Four estimates tested against bounds for the Bose–Hubbard model on a graph of five sites and five bonds

The bonds ⟨ij⟩ are 1–2, 1–3, 2–3, 3–4, 4–5. N bosons have H = −Σ t(bᵢ†bⱼ + bⱼ†bᵢ) + Σ U nᵢ(nᵢ − 1)/2. On which side of the lowest eigenvalue E₀ do the usual estimates from three moments of a state φ fall?
  (a) N = 2; t = 2 on 4–5 and 1 elsewhere; U = 8 on sites 3, 5 and 1 elsewhere; φ is built from a configuration of lowest energy
  (b) N = 2; t = 2; U = −1; φ is built from a configuration of lowest energy

Bounds are rounded outwards (lower ones down, upper ones up), while estimates and Ritz values are rounded to the nearest. Percentages come from the rounded numbers as printed.

(a) Use the symmetric wavefunction ψ of the N positions, labelled by the sites' occupations. A hop from a site with n bosons then carries a factor n. No off-diagonal element is positive, so by Perron–Frobenius some ground state is nonnegative and has every symmetry. Up to the site permutation (1 2), the amplitudes (with their weights) are ψ₁ on 20000 (2), ψ₂ on 11000 (2), ψ₃ on 10100 (4), ψ₄ on 10010 (4), ψ₅ on 10001 (4), ψ₆ on 00200 (1), ψ₇ on 00110 (2), ψ₈ on 00101 (2), ψ₉ on 00020 (1), ψ₁₀ on 00011 (2), ψ₁₁ on 00002 (1). The weight w counts the configurations that share an amplitude, times N!/Π nᵢ!. H is symmetric for the squared norm Σ wψ², and ⟨H⟩ = Σ wψ(Hψ)/Σ wψ². On the amplitudes, H acts as
  (Hψ)₁ = ψ₁ − 2ψ₂ − 2ψ₃
  (Hψ)₂ = −2ψ₁ − 2ψ₃
  (Hψ)₃ = −ψ₁ − ψ₂ − ψ₃ − ψ₄ − ψ₆
  (Hψ)₄ = −ψ₃ − ψ₄ − 2ψ₅ − ψ₇
  (Hψ)₅ = −2ψ₄ − ψ₅ − ψ₈
  (Hψ)₆ = −4ψ₃ + 8ψ₆ − 2ψ₇
  (Hψ)₇ = −2ψ₄ − ψ₆ − 2ψ₈ − ψ₉
  (Hψ)₈ = −2ψ₅ − 2ψ₇ − ψ₁₀
  (Hψ)₉ = −2ψ₇ + ψ₉ − 4ψ₁₀
  (Hψ)₁₀ = −ψ₈ − 2ψ₉ − 2ψ₁₁
  (Hψ)₁₁ = −4ψ₁₀ + 8ψ₁₁

φ = (0, 1, 0, 0, 0, 0, 0, 0, 0, 0, 0) has Hφ = (−2, 0, −1, 0, 0, 0, 0, 0, 0, 0, 0) and H²φ = (0, 6, 3, 1, 0, 4, 0, 0, 0, 0, 0). Its means of H, H² and H³ are 0/2, 12/2, −12/2, so its energy is η = 0, with variance σ² = 6 and third central moment κ = −6. In the span of φ and Hφ, the Ritz values are η + y ± √(y² + σ²) with y = κ/(2σ²), here −1/2 ± √(1/4 + 6) ≈ −3.000, 2.000, and φ's squared overlap with the lower state is p = [1 + y/√(y² + σ²)]/2 ≈ 0.400.

For any positive ψ, the lowest level is a weighted average of the entry-by-entry ratios Hψ/ψ, as the overlap of ψ with that nonnegative ground state shows. So the least ratio is a lower bound (Barta), while ⟨H⟩ is an upper bound. ψ = (15, 17, 24, 38, 33, 15, 46, 41, 38, 30, 10) gives Hψ = (−67, −78, −109, −174, −150, −68, −211, −188, −174, −137, −40), with ratios of about −4.47, −4.59, −4.54, −4.58, −4.55, −4.53, −4.59, −4.59, −4.58, −4.57, −4. The least gives E₀ ≥ −78/17 ≥ −4.5883, and ⟨H⟩ = (−2010 − 2652 − 10464 − 26448 − 19800 − 1020 − 19412 − 15416 − 6612 − 8220 − 400)/(450 + 578 + 2304 + 5776 + 4356 + 225 + 4232 + 3362 + 1444 + 1800 + 100) ≤ −4.5662.

Hence −4.5883 ≤ E₀ ≤ −4.5662, a gap of 0.48% of the trial energy's depth below the best unsymmetrized configuration (at 0). Numerically (uncertified) E₀ ≈ −4.5666, so the lower bound has 98% of the slack.

Set against that enclosure, the estimates from φ (with the Ritz values and p unrounded) are
  Weinstein, η − σ: −2.449, above E₀
  Temple, η − σ²/(β − η) with the upper Ritz value for β: −3.000, above E₀
  Davidson, which multiplies the lower Ritz value's gain on η by 2 − p: −4.800, below E₀
  connected moments, η − σ⁴/κ: 6.000, above E₀
Temple's formula has returned the lower Ritz value, an upper bound: it needs a β that is at most the second level. Weinstein's interval η ± σ always holds some level, but here not the lowest.

(b) Now
  (Hψ)₁ = −ψ₁ − 4ψ₂ − 4ψ₃
  (Hψ)₂ = −4ψ₁ − 4ψ₃
  (Hψ)₃ = −2ψ₁ − 2ψ₂ − 2ψ₃ − 2ψ₄ − 2ψ₆
  (Hψ)₄ = −2ψ₃ − 2ψ₄ − 2ψ₅ − 2ψ₇
  (Hψ)₅ = −2ψ₄ − 2ψ₅ − 2ψ₈
  (Hψ)₆ = −8ψ₃ − ψ₆ − 4ψ₇
  (Hψ)₇ = −4ψ₄ − 2ψ₆ − 2ψ₈ − 2ψ₉
  (Hψ)₈ = −4ψ₅ − 2ψ₇ − 2ψ₁₀
  (Hψ)₉ = −4ψ₇ − ψ₉ − 4ψ₁₀
  (Hψ)₁₀ = −2ψ₈ − 2ψ₉ − 2ψ₁₁
  (Hψ)₁₁ = −4ψ₁₀ − ψ₁₁

φ = (1, 0, 0, 0, 0, 0, 0, 0, 0, 0, 0) has Hφ = (−1, −4, −2, 0, 0, 0, 0, 0, 0, 0, 0) and H²φ = (25, 12, 14, 4, 0, 16, 0, 0, 0, 0, 0). Its means of H, H² and H³ are −2/2, 50/2, −258/2, so η = −1, with σ² = 24 and κ = −56. The Ritz values are −13/6 ± √(49/36 + 24) ≈ −7.203, 2.869, and p ≈ 0.384.

ψ = (40, 37, 45, 25, 11, 60, 32, 14, 20, 9, 5) gives Hψ = (−368, −340, −414, −226, −100, −548, −288, −126, −184, −78, −41), with ratios of about −9.2, −9.19, −9.2, −9.04, −9.09, −9.13, −9, −9, −9.2, −8.67, −8.2. The least gives E₀ ≥ −46/5 = −9.2, and ⟨H⟩ = (−29440 − 25160 − 74520 − 22600 − 4400 − 32880 − 18432 − 3528 − 3680 − 1404 − 205)/(3200 + 2738 + 8100 + 2500 + 484 + 3600 + 2048 + 392 + 400 + 162 + 25) ≤ −9.1441.

Hence −9.2 ≤ E₀ ≤ −9.1441, a gap of 0.69% of the trial energy's depth below the best unsymmetrized configuration (at −1). Numerically E₀ ≈ −9.1464, so the lower bound has 96% of the slack.

Set against that enclosure, the estimates from φ (with the Ritz values and p unrounded) are
  Weinstein: −5.899, above E₀
  Temple: −7.203, above E₀
  Davidson: −11.022, below E₀
  connected moments: 9.286, above E₀